Weighted cluster bounds for the pair-hopping model on the tetragonal lattice at n = 5/6

Spin-½ electrons move on an infinite three-dimensional lattice. The bond vectors, in the lattice basis, are of two types:
  α (in the layers): (1,0,0), (0,1,0), with t = 1, W = 0.5
  β (between layers): (0,0,1), with t = 0.3, W = 0.04
Each site has six bonds.

  H = Σ_bonds [−t T_ij − W P_ij],

with T_ij = Σ_σ (c†_iσ c_jσ + h.c.), n_i = n_i↑ + n_i↓ and P_ij = c†_i↑ c†_i↓ c_j↓ c_j↑ + h.c. There are n = 5/6 electrons per site, and e is the ground-state energy per site. How well do clusters of 2 to 8 sites bound e from below?

Bounds are rounded outwards (lower ones down, upper ones up), and levels are rounded down unless marked “about”. Unless stated otherwise, gaps and percentages come from the printed numbers.

Single bonds. Sharing each site's terms equally among its bonds writes H − μ Σ n_i, with μ = −1.8, as a sum of two-site operators h.
  α, 2 per cell: h = −T_12 − 0.5 P_12 + 0.3(n_1 + n_2). Its covalent and even ionic singlets form [[0.6, −2], [−2, 0.1]]. With N = 0 to 4 electrons the lowest levels are 0, −0.7, 0.35 − 0.25√65 ≥ −1.6656, −0.1 and 1.2.
  β, 1 per cell: h = −0.3 T_12 − 0.04 P_12 + 0.3(n_1 + n_2). Its covalent and even ionic singlets form [[0.6, −0.6], [−0.6, 0.56]]. The levels are 0, 0, 0.58 − 0.02√901 ≥ −0.0204, 0.6 and 1.2.
A cell has ⟨Σ n_i⟩ = 5/6, so e ≥ 2 × (−1.6656) − 0.0204 − 1.8 × 5/6 = −4.8516.

Upper bounds come from trial states. Uncorrelated sites, filled at random, have energy 0. A BCS state (on-site pair amplitudes up to 0.15) gives e ≤ −1.7153. Separate rods holding 5/9 of the bonds, in matrix-product states of bond dimension 50, give e ≤ −1.4977. A gap is the distance from a lower bound to −1.7153, relative to the energy 1.7153 gained over the uncorrelated sites.

Anderson's clusters. Averaging a ground state over the lattice's symmetries keeps its energy and gives equivalent terms equal means. So if a cluster operator h has the same total coefficient, for each type of term, as one cell of H − μ Σ n_i, then e − (5/6)μ = ⟨h⟩, which is at least the lowest level λ of h over all sectors of particle number and Sᶻ. Each bound has its own best μ, and a cluster's means refer to a mixture of the lowest states of h with the right density. The table gives the lower bound on e when each total is shared equally, and when the shares are optimized. Sites are named by position, so 100 is the site at (1,0,0).
row | sites | shape | bonds | largest sector | equal weights | optimized | gap | seconds
(a) | 000 001 010 | path | 1α 1β | 9 | −4.5670 | −3.9925 | 133% | 0.1
(b) | 000 001 010 011 | 4-ring | 2α 2β | 36 | −3.8437 | −3.8437 | 124% | <0.1
(c) | 000 001 010 100 | star | 2α 1β | 36 | −3.1685 | −3.1199 | 82% | 0.1
(d) | 000 001 010 100 110 | 4-ring, one dangling site | 4α 1β | 100 | −2.6621 | −2.5883 | 51% | 0.2
(e) | 001 010 011 021 111 | star | 3α 1β | 100 | −2.5977 | −2.5547 | 49% | 0.1
(f) | 000 001 010 011 100 110 | two 4-rings | 5α 2β | 400 | −2.7696 | −2.4978 | 46% | 0.6
(g) | 011 101 110 111 121 211 | star | 4α 1β | 400 | −2.2645 | −2.2301 | 30% | 0.4
(h) | 001 010 011 021 101 111 121 | two 4-rings, one dangling site | 7α 1β | 1225 | −2.6302 | −2.4107 | 41% | 2
(i) | 011 101 110 111 112 121 211 | star | 4α 2β | 1225 | −2.2258 | −2.1911 | 28% | 1
(j) | 000 001 010 011 100 101 110 111 | six 4-rings | 8α 4β | 4900 | −2.4154 | −2.4154 | 41% | 3
(k) | 011 021 101 110 111 112 121 211 | 4-ring, four dangling sites | 6α 2β | 4900 | −2.3788 | −2.1741 | 27% | 7
With equal weights (f), (h), (j) and (k) each lose to some smaller cluster. Optimized, (i) with 7 sites beats every equal-weight row. At equal size, optimized (c) beats (b), (e) beats (d), (g) beats (f), (i) beats (h) and (k) beats (j) despite having fewer bonds.

Number the sites as listed, from 1. Row (a) has bonds α 13, β 12. Its optimized weights, at μ = −3.89, round to
  h = −2 T_13 − 0.3 T_12 − P_13 − 0.04 P_12 + 2.07 n_1 − 0.09 n_2 + 1.91 n_3.
With 0, 1, 2, … electrons the lowest levels are about 0.00, −0.27, −0.750, −0.737, −0.754, 3.78, 7.78. The proved minimum gives e ≥ −0.7541 − 3.89 × 5/6 ≥ −3.9958. A separate certificate, not shown, has less rounded coefficients, and its own minimum over all particle numbers gives −3.9925.

Row (f) has bonds α 13 15 24 36 56, β 12 34. Its optimized weights, at μ = −0.53, round to
  h = −0.55 T_13 − 0.96(T_15 + T_36)/2 − 0.06 T_24 − 0.43 T_56 − 0.3(T_12 + T_34)/2 − 0.38 P_13 − 0.49(P_15 + P_36)/2 − 0.01 P_24 − 0.12 P_56 − 0.04(P_12 + P_34)/2 + 0.26(n_1 + n_3)/2 + 0.08(n_2 + n_4)/2 + 0.19(n_5 + n_6)/2.
The levels are about 0.00, −0.87, −1.90, −1.96, −2.054, −2.022, −2.058, −1.92, −1.82, −1.49, −1.30, −0.04, 1.06. The proved minimum gives e ≥ −2.0585 − 0.53 × 5/6 ≥ −2.5002. A separate certificate with less rounded coefficients gives −2.4978.

Row (g) has bonds α 14 24 45 46, β 34. Its optimized weights, at μ = −0.43, round to
  h = −2(T_14 + T_24 + T_45 + T_46)/4 − 0.3 T_34 − (P_14 + P_24 + P_45 + P_46)/4 − 0.04 P_34 + 0.02(n_1 + n_2 + n_5 + n_6)/4 + 0.41 n_4.
The levels are about 0.00, −0.86, −1.849, −1.848, −1.871, −1.869, −1.873, −1.861, −1.862, −1.824, −1.825, −0.41, 0.86. The proved minimum gives e ≥ −1.8727 − 0.43 × 5/6 ≥ −2.2311. A separate certificate with less rounded coefficients gives −2.2301.

Row (k) has bonds α 12 15 27 35 57 58, β 45 56. In its certificate, at μ = −0.44, h is the sum over rows of the coefficient times the average of the operators.
operators | equal share | mean at equal shares (uncertified) | optimized coefficient, rounded
T_ij on α bonds, total −2:
  T_12, T_27 | 1/3 | 1.27 | −0.06
  T_15, T_57 | 1/3 | 0.57 | −0.98
  T_35, T_58 | 1/3 | 1.16 | −0.96
P_ij on α bonds, total −1:
  P_12, P_27 | 1/3 | 0.30 | 0.02
  P_15, P_57 | 1/3 | 0.13 | −0.58
  P_35, P_58 | 1/3 | 0.28 | −0.44
n_i, total 0.44:
  n_1, n_7 | 1/4 | 0.97 | 0.02
  n_2 | 1/8 | 1.00 | 0.01
  n_3, n_8 | 1/4 | 0.93 | 0.02
  n_4, n_6 | 1/4 | 0.43 | 0
  n_5 | 1/8 | 1.00 | 0.39
The terms that leave no choice add −0.3(T_45 + T_56)/2 − 0.04(P_45 + P_56)/2.
The levels are about 0.00, −0.81, −1.769, −1.785, −1.805, −1.805, −1.808, −1.807, −1.808, −1.802, −1.801, −1.775, −1.767, −1.73, −1.69, −0.33, 0.88. The proved minimum gives e ≥ −1.8078 − 0.44 × 5/6 ≥ −2.1745. A separate certificate with less rounded coefficients gives −2.1741. Equal weights let ⟨T_12⟩ exceed ⟨T_15⟩ by 0.70, and the optimum brings both to about 0.94.

Reweighting (k) gains 0.2047, or 31% of its gap at equal weights. By the unrounded bounds of separate runs, reweighting only T_ij gives 64% of that gain, only P_ij gives 31% and only n_i gives 17%. Reweighting all but T_ij gives 46%, all but P_ij gives 81% and all but n_i gives 82%.

The gap 0.4588 of (k) splits among the terms of H by the difference of their uncertified means:
term | coefficient per site | mean in the bound | in the best trial state | part of the gap
T_ij on α bonds | −2 | 0.944 | 0.765 | 0.358
T_ij on β bonds | −0.3 | 0.280 | 0.213 | 0.020
P_ij on α bonds | −1 | 0.200 | 0.120 | 0.080
P_ij on β bonds | −0.04 | 0.080 | 0.052 | 0.001

Result: −2.1741 ≤ e ≤ −1.7153, a gap of 27%. The lower bound comes from the separate certificate for row (k).